Boundary terms in a cluster bound for the two-orbital Kanamori model on the honeycomb lattice at n = 7/4

Spin-½ electrons move on an infinite two-dimensional lattice with sites A and B in each cell. Each site i also has a second orbital, labelled i′. Each cell's bonds, with the far end's cell offset in brackets, are A–B, B–A(1,0), B–A(0,1). Each site has three bonds.

  H = Σ_bonds [−t T_ij − t′ T_i′j′] + Σ_sites [U d_i + U₂ d_i′ + ε′ n_i′ + U′ n_i n_i′ − J_H(2 S_i·S_i′ + (1/2) n_i n_i′ − P_ii′)],

with T_ij = Σ_σ (c†_iσ c_jσ + h.c.), n_i = n_i↑ + n_i↓, d_i = n_i↑ n_i↓, S_i the spin at i and P_ij = c†_i↑ c†_i↓ c_j↓ c_j↑ + h.c. Here t = 1, t′ = 0.2, U = 6, U₂ = 6, ε′ = 1, U′ = 3 and J_H = 1.5. There are n = 7/4 electrons per site, or 7/2 per cell, and e is the ground-state energy per site.

Take the cluster A00 B00 A01, with sites numbered 1 to 3 in that order. Sites are named by position, so B10 is site B of cell (1,0). Which equalities between the means of equivalent operators raise its lower bound on e most, once the weights of H's own terms are optimized?

Bounds are rounded outwards (lower ones down, upper ones up). Gaps and percentages come from the printed numbers.

Averaging a ground state over the lattice's symmetries keeps its energy and gives equivalent terms equal means. All sites are equivalent. So if a cluster operator h has the same total coefficient, for each type of term, as one cell of H − μ Σ (n_i + n_i′), then 2e − 3.5μ = ⟨h⟩, which is at least the lowest level λ of h over all sectors of particle number and Sᶻ. Each bound has its own best μ, and a cluster's means refer to a mixture of the lowest states of h with the right density. The cluster has the bonds 12 23. Equal weights give
  h = −1.5(T_12 + T_23) − 0.3(T_1′2′ + T_2′3′) + 4(d_1 + d_1′ + d_2 + d_2′ + d_3 + d_3′) + 1.5(n_1 n_1′ + n_2 n_2′ + n_3 n_3′) − 2(S_1·S_1′ + S_2·S_2′ + S_3·S_3′) + (P_11′ + P_22′ + P_33′) + (2/3)(n_1′ + n_2′ + n_3′) − μ[(2/3)(n_1 + n_1′ + n_2 + n_2′ + n_3 + n_3′)],
and e ≥ 0.6920 at μ ≈ 3.22. The largest sector has 400 states. Some of the means that should agree are (uncertified)
  d_1 0.072, d_2 0.161;
  n_1 n_1′ 0.836, n_2 n_2′ 0.483;
  S_1·S_1′ 0.168, S_2·S_2′ 0.061;
  P_11′ −0.008, P_22′ −0.030;
  n_1′ 0.875, n_2′ 0.507;
  n_1 0.976, n_2 1.040.
The optimized weights, at μ = 3.13, round to
  h = −3(T_12 + T_23)/2 − 0.6(T_1′2′ + T_2′3′)/2 + 1.72(P_11′ + P_33′)/2 + 1.28 P_22′ − 2.91(S_1·S_1′ + S_3·S_3′)/2 − 3.09 S_2·S_2′ + 3.46(d_1 + d_3)/2 + 8.54 d_2 + 6.53(d_1′ + d_3′)/2 + 5.47 d_2′ + 1.74(n_1 n_1′ + n_3 n_3′)/2 + 2.76 n_2 n_2′ − 1.73(n_1′ + n_3′)/2 − 2.53 n_2′ − 1.65(n_1 + n_3)/2 − 4.61 n_2.
With 0, 1, 2, … electrons the lowest levels are about 0.00, −5.56, −7.98, −8.83, −9.360, −9.358, −9.354, −7.41, −4.00, 0.03, 4.17, 10.90, 20.96. The proved minimum gives e ≥ [−9.3605 + 3.13 × 3.5]/2 ≥ 0.7972. A separate certificate, not shown, has less rounded coefficients, and its own minimum over all particle numbers gives 0.7990.

Upper bounds come from trial states. Uncorrelated sites, filled at random so as to minimize just the on-site terms, have energy 1.875. A Hartree–Fock state in a doubled cell (local spins up to 0.50 per orbital, a net spin of 0.12 per site, orbital occupations that differ by up to 0.95 on equivalent sites) gives e ≤ 1.4266. Separate strips holding 5/6 of the bonds, in matrix-product states of bond dimension 120, give e ≤ 1.4247. A gap is the distance from a lower bound to 1.4247, relative to the energy 1.875 − 1.4247 = 0.4503 gained over the uncorrelated sites.

If operators F and G are equivalent in the lattice, a multiple of F − G may be added to h, and the best one forces ⟨F⟩ = ⟨G⟩. Below, operators are averaged over the permutations generated by (1 3). We write X_ij = Σ_σ (c†_iσ c_jσ + h.c.) n_i,−σ, S_ij = ½ c†_i σ c_j + h.c. (σ being the Pauli matrices) and R_kij = c†_k↑ c†_k↓ (c_i↓ c_j↑ + c_j↓ c_i↑) + h.c. For the five types of operator whose means disagree most, among simple ones on up to three orbitals, imposing just the most violated relation gives
  S_1′·S_2 − S_1·S_2′, with mean 0.090: e ≥ 0.8110;
  n_1 S_1′·S_2 − n_2 S_1·S_2′, with mean 0.083: e ≥ 0.8142;
  X_12 − X_21, with mean 0.076: e ≥ 0.8325;
  n_2′ S_1′·S_2 − n_1′ S_1·S_2′, with mean 0.053: e ≥ 0.8062;
  S_2·S_1′2′ − S_1·S_1′2′, with mean 0.042: e ≥ 0.8066.
Each step below makes such trials and keeps the best, reoptimizing all coefficients. An arrow is a translation, and ~ another symmetry.
step | F | G | their sites | ⟨F⟩, ⟨G⟩ before | both after | lower bound | its rise as a share of the starting gap
1 | X_12 | X_21 | A00 B00 ~ B00 A00 | 0.528, 0.452 | 0.512 | 0.8325 | 5.4%
2 | n_1 S_1′·S_2 | n_2 S_1·S_2′ | A00 B00 ~ B00 A00 | −0.108, −0.172 | −0.118 | 0.8416 | 1.5%
3 | X_1′2′ | X_2′1′ | A00 B00 ~ B00 A00 | 0.110, 0.085 | 0.083 | 0.8456 | 0.6%
4 | S_2′·S_12 | S_1′·S_12 | B00 A00 ~ A00 B00 | 0.017, 0.006 | 0.014 | 0.8481 | 0.4%
5 | S_2·S_1′2′ | S_1·S_1′2′ | B00 A00 ~ A00 B00 | 0.037, 0.019 | 0.032 | 0.8505 | 0.4%
6 | n_2′ S_1·S_2 | n_1′ S_1·S_2 | B00 A00 ~ A00 B00 | −0.218, −0.231 | −0.220 | 0.8525 | 0.3%
7 | R_1′12 | R_2′12 | A00 B00 ~ B00 A00 | −0.023, −0.031 | −0.029 | 0.8532 | 0.1%
8 | n_2′ T_12 | n_1′ T_12 | B00 A00 ~ A00 B00 | 0.800, 0.790 | 0.790 | 0.8536 | 0.1%
9 | n_2 S_1′·S_2′ | n_1 S_1′·S_2′ | B00 A00 ~ A00 B00 | −0.160, −0.165 | −0.162 | 0.8538 | 0.03%
10 | n_1′ S_1·S_2′ | n_2′ S_1′·S_2 | A00 B00 ~ B00 A00 | −0.089, −0.092 | −0.090 | 0.8541 | 0.05%

Optimizing the weights of H's terms imposes 7 relations and gives 0.7990. Whole families (on any orbitals, primed or not), with Y_ij = Σ_σ (c†_iσ c_jσ + h.c.)(n_i,−σ − n_j,−σ)², add to that:
family | more relations | lower bound | share of that gap closed
+ X_ij | 6 | 0.8360 | 5.9%
+ n_k S_i·S_j | 6 | 0.8275 | 4.6%
+ S_k·S_ij | 6 | 0.8256 | 4.3%
+ n_i d_j | 6 | 0.8234 | 3.9%
+ d_k S_i·S_j | 6 | 0.8219 | 3.7%
+ S_i·S_j | 1 | 0.8110 | 1.9%
+ n_k n_i n_j | 2 | 0.7999 | 0.1%
+ n_i n_j | 1 | 0.7996 | 0.1%
+ the families on up to two orbitals together | 21 | 0.8483 | 7.9%
+ the families on up to three orbitals together | 59 | 0.8580 | 9.4%
The single families' largest mismatches at the optimized weights are X_12 0.528 against X_21 0.452; n_1 S_1′·S_2 −0.125 against n_2 S_1·S_2′ −0.208; S_2·S_1′2′ 0.034 against S_1·S_1′2′ −0.008; n_1 d_2 0.031 against n_2 d_1 0.016; d_1 S_1′·S_2 0.001 against d_2 S_1·S_2′ −0.008; S_1′·S_2 −0.131 against S_1·S_2′ −0.221; n_1 n_1′ n_2′ 0.591 against n_1′ n_2 n_2′ 0.576; n_1 n_2′ 0.786 against n_1′ n_2 0.772.
The families n_k T_ij, P_ij, R_kij, d_i d_j, d_k T_ij, T_ij and Y_ij, with 25 relations in all, gain next to nothing alone and have no row. The last row took 2 s from a warm start, and the ten chosen relations reach 93% of its gain over their starting point.

The gap 0.5667 of the best bound splits among the terms of H by the difference of their uncertified means:
term | coefficient per site | mean in the bound | in the best trial state | part of the gap
d_i | 6 | 0.1027 | 0.0554 | −0.284
d_i′ | 6 | 0.0051 | 0.0017 | −0.020
n_i n_i′ | 2.25 | 0.7172 | 0.7292 | 0.027
S_i·S_i′ | −3 | 0.1264 | 0.1617 | −0.106
P_ii′ | 1.5 | −0.0164 | −0.0112 | 0.008
n_i′ | 1 | 0.7660 | 0.7522 | −0.014
T_ij | −1.5 | 1.0634 | 0.4890 | 0.862
T_i′j′ | −0.3 | 0.5654 | 0.2513 | 0.094

Result: 0.8580 ≤ e ≤ 1.4247, a gap of 126%. The lower bound comes from adding the families on up to three orbitals together, by a separate certificate that is not shown.